Cutting a C₂₂H₁₆ dication with four hexagons into fragments: lower bounds in the Hubbard model

The neutral parent is C₂₂H₁₆, with the SMILES C=C1C=CC2=C3C(=C(C=CC4=CC=CC=C4)C=C2)C=CC=C13. Its 22 carbons, numbered in that order, have one π orbital each, and the 25 bonds are 1–2–…–16, 17–18, 19–20–21–22, 2–22, 5–18, 6–22, 7–19, 8–17 and 11–16. The Hamiltonian is H = −t Σ hᵢⱼ + U Σ nᵢ↑nᵢ↓, where hᵢⱼ = Σσ (c†ᵢσ cⱼσ + h.c.) hops along a bond. Here t = 1 and U = 4, so energies are in units of t.

We bound E₀, the lowest energy of this finite lattice model with 20 π electrons, using interacting pieces of at most six atoms.

Bounds are rounded outwards (lower ones down, upper ones up), unless marked “about”. Gaps and percentages come from the printed numbers.

From above, the best determinant found, which breaks spin symmetry with |n↑ − n↓| up to 0.76, gives −13.234 and a matrix-product state of bond dimension 300 gives E₀ ≤ −16.496, with a hopping energy of −24.5. For a lower bound, put xᵢ = nᵢ − 1 and qᵢ = xᵢ²/2. Since Σxᵢ = −2, the on-site terms equal 4Σqᵢ − 4, and any multiple μ(Σxᵢ + 2) can be subtracted. If H is cut into pieces, E₀ is at least the sum of their lowest eigenvalues, each taken over all electron numbers N and spins S (Anderson's bound).

Start with the bonds. Each term is shared equally among those of the 25 pieces that contain it. Here μ = −2.4, which leaves a constant of 0.8. Like pieces share a row.

piece | how many | N, S | energy ≥
−h₁₂ + 4q₁ + (4/3)q₂ + 2.4x₁ + 0.8x₂ | 1 | 1, 1/2 | −1.276
−h₂₃ + (4/3)q₂ + 2q₃ + 0.8x₂ + 1.2x₃ | 10 | 2, 0 | −1.350
−h₂,₂₂ + (4/3)(q₂ + q₂₂) + 0.8(x₂ + x₂₂) | 5 | 2, 0 | −1.442
−h₃₄ + 2(q₃ + q₄) + 1.2(x₃ + x₄) | 9 | 2, 0 | −1.237

So E₀ ≥ 0.8 − 1.276 − 10×1.350 − 5×1.442 − 9×1.237 = −32.319. The pieces' ground states disagree: ⟨q₂⟩ is 0.158 in {2, 3} but 0.217 in {1, 2} (the symmetry-averaged trial state has 0.153). Moving a little of a term to the piece where it contributes the higher energy raises the sum.

The next table tunes the shares, then adds a free-electron piece that spans the whole graph (its minimum is −Σ|one-electron levels|), and then lets overlapping pieces trade terms Sᵢ·Sⱼ, xᵢxⱼ and longer hops that cancel in the sum. Each entry has its own tuned μ. A piece that lies inside a larger one is dropped. A linking piece is a bond that those rings miss, with its neighbours if that makes at most six.

pieces | how many | atoms in each | equal | tuned | free piece | trades | gap/hopping energy | seconds
bonds | 25 | 2 | −32.23 | −32.04 | −25.28 | −25.28 | 36% | 4.8
stars (an atom and its neighbours) | 21 | 3–4 | −21.39 | −19.99 | −19.99 | −19.75 | 13% | 8.7
connected triples | 35 | 3 | −23.50 | −22.48 | −21.73 | −20.99 | 18% | 15
hexagons with linking pieces | 8 | 4–6 | −19.59 | −18.53 | −18.51 | −18.32 | 7.4% | 28
connected sets of four | 56 | 4 | −22.91 | −19.36 | −19.36 | −19.04 | 10% | 92
bonds with all their neighbours | 24 | 4–6 | −21.06 | −18.92 | −18.92 | −18.43 | 7.9% | 85

For the hexagons with linking pieces, the three steps remove 34%, 1% and 6% of the equal shares' gap. Without the free piece, the tuned bonds do worse than simply dropping U, which gives about −29.49.

Here is a whole certificate on the hexagons with linking pieces, with the shares from the column “tuned” rounded. Here μ = −1.3, which leaves a constant of −1.4. A piece's slack is its mean in the trial state less its bound.

piece | copies | N, S | energy ≥ | slack
−h₁₂ − 0.5h₂₃ − 0.7h₂,₂₂ + 4q₁ + 3.1q₂ + 0.6q₃ + 0.5q₂₂ + 1.3x₁ + 0.8x₂ + 0.2x₃ + 0.1x₂₂ | 1 | 4, 1 | −1.504 | 0.187
−0.5(h₂₃ + h₅₆) − 0.3(h₂,₂₂ + h₆,₂₂) − (h₃₄ + h₄₅) + 0.9q₂ + 3.4q₃ + 4q₄ + 2q₅ + q₆ + q₂₂ + 0.5x₂ + 1.1x₃ + 1.3x₄ + 0.7x₅ + 0.3(x₆ + x₂₂) | 1 | 5, 1/2 | −2.573 | 0.408
−0.5(h₅₆ + h₈,₁₇) − (h₅,₁₈ + h₁₇,₁₈) − 0.3(h₆₇ + h₇₈) + 2q₅ + 1.1q₆ + q₇ + 0.9q₈ + 3.5q₁₇ + 4q₁₈ + 0.6x₅ + 0.3x₆ + 0.4x₇ + 0.5x₈ + 1.2x₁₇ + 1.3x₁₈ | 1 | 5, 1/2 | −2.564 | 0.462
−0.7(h₆₇ + h₆,₂₂) − (h₇,₁₉ + h₁₉,₂₀ + h₂₀,₂₁ + h₂₁,₂₂) + 1.9q₆ + 2.4q₇ + 4(q₁₉ + q₂₀ + q₂₁) + 2.5q₂₂ + 0.7x₆ + 0.8x₇ + 1.3(x₁₉ + x₂₀ + x₂₁) + 0.9x₂₂ | 1 | 5, 1/2 | −3.701 | 0.388
−0.7h₇₈ − 0.9h₈₉ − 0.5h₈,₁₇ − 0.4h₉,₁₀ + 0.6(q₇ + q₁₀) + 3q₈ + 2.5q₉ + 0.5q₁₇ + 0.1(x₇ + x₁₇) + 0.8(x₈ + x₉) + 0.3x₁₀ | 1 | 5, 1/2 | −1.820 | 0.311
−0.1(h₈₉ + h₁₀,₁₁) − 0.2h₉,₁₀ + 0.1q₈ + 0.7q₉ + 0.8q₁₀ + 0.2q₁₁ + 0.2(x₉ + x₁₀) + 0.1x₁₁ | 1 | 4, 0 | −0.274 | 0.063
−0.4h₉,₁₀ − 0.9h₁₀,₁₁ − 0.3(h₁₁,₁₂ + h₁₁,₁₆) + 0.8q₉ + 2.6q₁₀ + 2.5q₁₁ + 0.4(q₁₂ + q₁₆) + 0.3x₉ + 0.8(x₁₀ + x₁₁) + 0.1(x₁₂ + x₁₆) | 1 | 4, 0 | −1.337 | 0.251
−0.7(h₁₁,₁₂ + h₁₁,₁₆) − (h₁₂,₁₃ + h₁₃,₁₄ + h₁₄,₁₅ + h₁₅,₁₆) + 1.3q₁₁ + 3.6(q₁₂ + q₁₆) + 4(q₁₃ + q₁₄ + q₁₅) + 0.4x₁₁ + 1.2(x₁₂ + x₁₆) + 1.3(x₁₃ + x₁₄ + x₁₅) | 1 | 6, 0 | −3.516 | 0.124

So E₀ ≥ −1.4 − 1.504 − 2.573 − 2.564 − 3.701 − 1.820 − 0.274 − 1.337 − 3.516 = −18.689. The slacks add up to 2.194, which is this certificate's gap up to rounding, and 21% of that lies in the piece on {5, 6, 7, 8, 17, 18}. The best entry in the table of all the cuts gives −18.32 ≤ E₀ ≤ −16.496.